Cutting a benzenoid C₃₄H₂₀ anion of eight rings into fragments: lower bounds in the Hubbard model

The neutral parent is C₃₄H₂₀, with the SMILES c1ccc2c(c1)ccc1cc3cc4cc5cc6c(ccc7ccccc76)cc5cc4cc3cc12. Its 34 carbons, numbered in that order, have one π orbital each, and the 41 bonds are 1–2–3–4–5–6, 7–8–…–26, 27–28–…–34, 1–6, 4–34, 5–7, 9–34, 11–32, 13–30, 15–28, 17–26, 18–27 and 21–26. The Hamiltonian is H = −t Σ hᵢⱼ + U Σ nᵢ↑nᵢ↓, where hᵢⱼ = Σσ (c†ᵢσ cⱼσ + h.c.) hops along a bond. Here t = 1 and U = 2, so energies are in units of t.

We bound E₀, the lowest energy of this finite lattice model with 35 π electrons, using interacting pieces of at most six atoms.

Bounds are rounded outwards (lower ones down, upper ones up, after a tiny safety margin that can shift even round values), unless marked “about”. Gaps and percentages come from the printed numbers.

From above, the best determinant found gives −29.575 and a matrix-product state of bond dimension 300 gives E₀ ≤ −31.654, with a hopping energy of −45.4. For a lower bound, put xᵢ = nᵢ − 1 and qᵢ = xᵢ²/2. Since Σxᵢ = 1, the on-site terms equal 2Σqᵢ + 1, and any multiple μ(Σxᵢ − 1) can be subtracted. If H is cut into pieces, E₀ is at least the sum of their lowest eigenvalues, each taken over all electron numbers N and spins S (Anderson's bound).

Start with the bonds. Each term is shared equally among those of the 41 pieces that contain it. Here μ = 2.4, which leaves a constant of 3.4. Like pieces share a row.

piece | how many | N, S | energy ≥
−h₁₂ + q₁ + q₂ − 1.2(x₁ + x₂) | 8 | 3, 1/2 | −1.701
−h₃₄ + q₃ + (2/3)q₄ − 1.2x₃ − 0.8x₄ | 24 | 2, 0 | −1.653
−h₄₅ + (2/3)(q₄ + q₅) − 0.8(x₄ + x₅) | 9 | 2, 0 | −1.695

So E₀ ≥ 3.4 − 8×1.701 − 24×1.653 − 9×1.695 = −65.135. The pieces' ground states disagree: ⟨q₃⟩ is 0.206 in {3, 4} but 0.250 in {2, 3} (the symmetry-averaged trial state has 0.181). Moving a little of a term to the piece where it contributes the higher energy raises the sum.

The next table tunes the shares, then adds a free-electron piece that spans the whole graph (its minimum is −Σ|one-electron levels|), and then lets overlapping pieces trade terms Sᵢ·Sⱼ, xᵢxⱼ and longer hops that cancel in the sum. Each entry has its own tuned μ.

pieces | how many | atoms in each | equal | tuned | free piece | trades | gap/hopping energy | seconds
bonds | 41 | 2 | −64.14 | −63.65 | −42.07 | −42.07 | 23% | 6.7
stars (an atom and its neighbours) | 34 | 3–4 | −39.59 | −36.56 | −36.24 | −35.95 | 9.5% | 11
connected triples | 62 | 3 | −44.31 | −42.40 | −38.17 | −37.82 | 14% | 20
hexagons | 8 | 6 | −39.00 | −38.91 | −36.22 | −35.72 | 9.0% | 22
connected sets of four | 106 | 4 | −44.48 | −36.27 | −35.96 | −34.83 | 7.0% | 140
bonds with all their neighbours | 41 | 4–6 | −39.54 | −35.72 | −35.45 | −33.44 | 3.9% | 110

For the bonds with all their neighbours, the three steps remove 48%, 3% and 25% of the equal shares' gap. The connected sets of four end above the hexagons, although the latter have up to six atoms. Without the free piece, the tuned bonds do worse than simply dropping U, which gives about −47.55.

Here is a whole certificate on the hexagons, with the shares from the column “free piece” rounded. Here μ = 0.6, which leaves a constant of 1.6. Copies are images under the twofold symmetry of H. A piece's slack is its mean in the symmetry-averaged trial state less its bound.

piece | copies | N, S | energy ≥ | slack
−h₁₂ − 0.9(h₁₆ + h₂₃) − 0.5(h₃₄ + h₅₆) − 0.2h₄₅ + 2(q₁ + q₂ + q₃ + q₆) + 1.4q₄ + 1.1q₅ − 0.6(x₁ + x₂ + x₆) − 0.5x₃ − 0.4x₄ − 0.3x₅ | 2 | 6, 0 | −3.234 | 0.250
−0.2(h₄₅ + h₉,₃₄) − 0.1h₄,₃₄ − 0.5(h₅₇ + h₈₉) − 0.8h₇₈ + 0.6(q₄ + q₃₄) + 0.9q₅ + 2(q₇ + q₈) + 1.1q₉ − 0.2(x₄ + x₃₄) − 0.3(x₅ + x₉) − 0.5(x₇ + x₈) | 2 | 7, 1/2 | −1.706 | 0.404
−0.4(h₉,₁₀ + h₁₀,₁₁ + h₃₂,₃₃) − 0.2(h₉,₃₄ + h₁₁,₃₂) − 0.5h₃₃,₃₄ + 0.9q₉ + 2(q₁₀ + q₃₃) + q₁₁ + q₃₂ + 1.4q₃₄ − 0.3(x₉ + x₁₁ + x₃₂ + x₃₄) − 0.5(x₁₀ + x₃₃) | 2 | 7, 1/2 | −1.361 | 0.527
−0.4(h₁₁,₁₂ + h₁₂,₁₃ + h₃₀,₃₁) − 0.2(h₁₁,₃₂ + h₁₃,₃₀) − 0.5h₃₁,₃₂ + q₁₁ + q₁₃ + q₃₀ + q₃₂ + 2(q₁₂ + q₃₁) − 0.3(x₁₁ + x₁₃ + x₃₀ + x₃₂) − 0.5(x₁₂ + x₃₁) | 2 | 7, 1/2 | −1.402 | 0.552
−0.1(h₁₆ + h₂₃ + h₂₂,₂₃ + h₂₄,₂₅) − 0.5(h₃₄ + h₅₆ + h₅₇ + h₈₉ + h₁₄,₁₅ + h₁₆,₁₇ + h₁₈,₁₉ + h₂₀,₂₁ + h₂₁,₂₂ + h₂₅,₂₆ + h₃₁,₃₂ + h₃₃,₃₄) − 0.6(h₄₅ + h₉,₁₀ + h₉,₃₄ + h₁₀,₁₁ + h₁₁,₁₂ + h₁₁,₃₂ + h₁₂,₁₃ + h₁₃,₁₄ + h₁₃,₃₀ + h₁₅,₁₆ + h₁₅,₂₈ + h₁₇,₁₈ + h₁₈,₂₇ + h₂₁,₂₆ + h₂₇,₂₈ + h₂₈,₂₉ + h₂₉,₃₀ + h₃₀,₃₁ + h₃₂,₃₃) − 0.9(h₄,₃₄ + h₁₇,₂₆) − 0.2(h₇₈ + h₁₉,₂₀) − 0.1(x₃ + x₇ + x₈ + x₁₀ + x₁₂ + x₁₄ + x₁₆ + x₁₇ + x₁₉ + x₂₀ + x₂₅ + x₂₇ + x₂₉ + x₃₁ + x₃₃ + x₃₄) | 1 | free | −22.684 | 1.370

So E₀ ≥ 1.6 − 2×3.234 − 2×1.706 − 2×1.361 − 2×1.402 − 22.684 = −36.490. The slacks of all copies add up to 4.836, which is this certificate's gap, and 28% of that lies in the free piece. The best entry in the table of all the cuts gives −33.44 ≤ E₀ ≤ −31.654.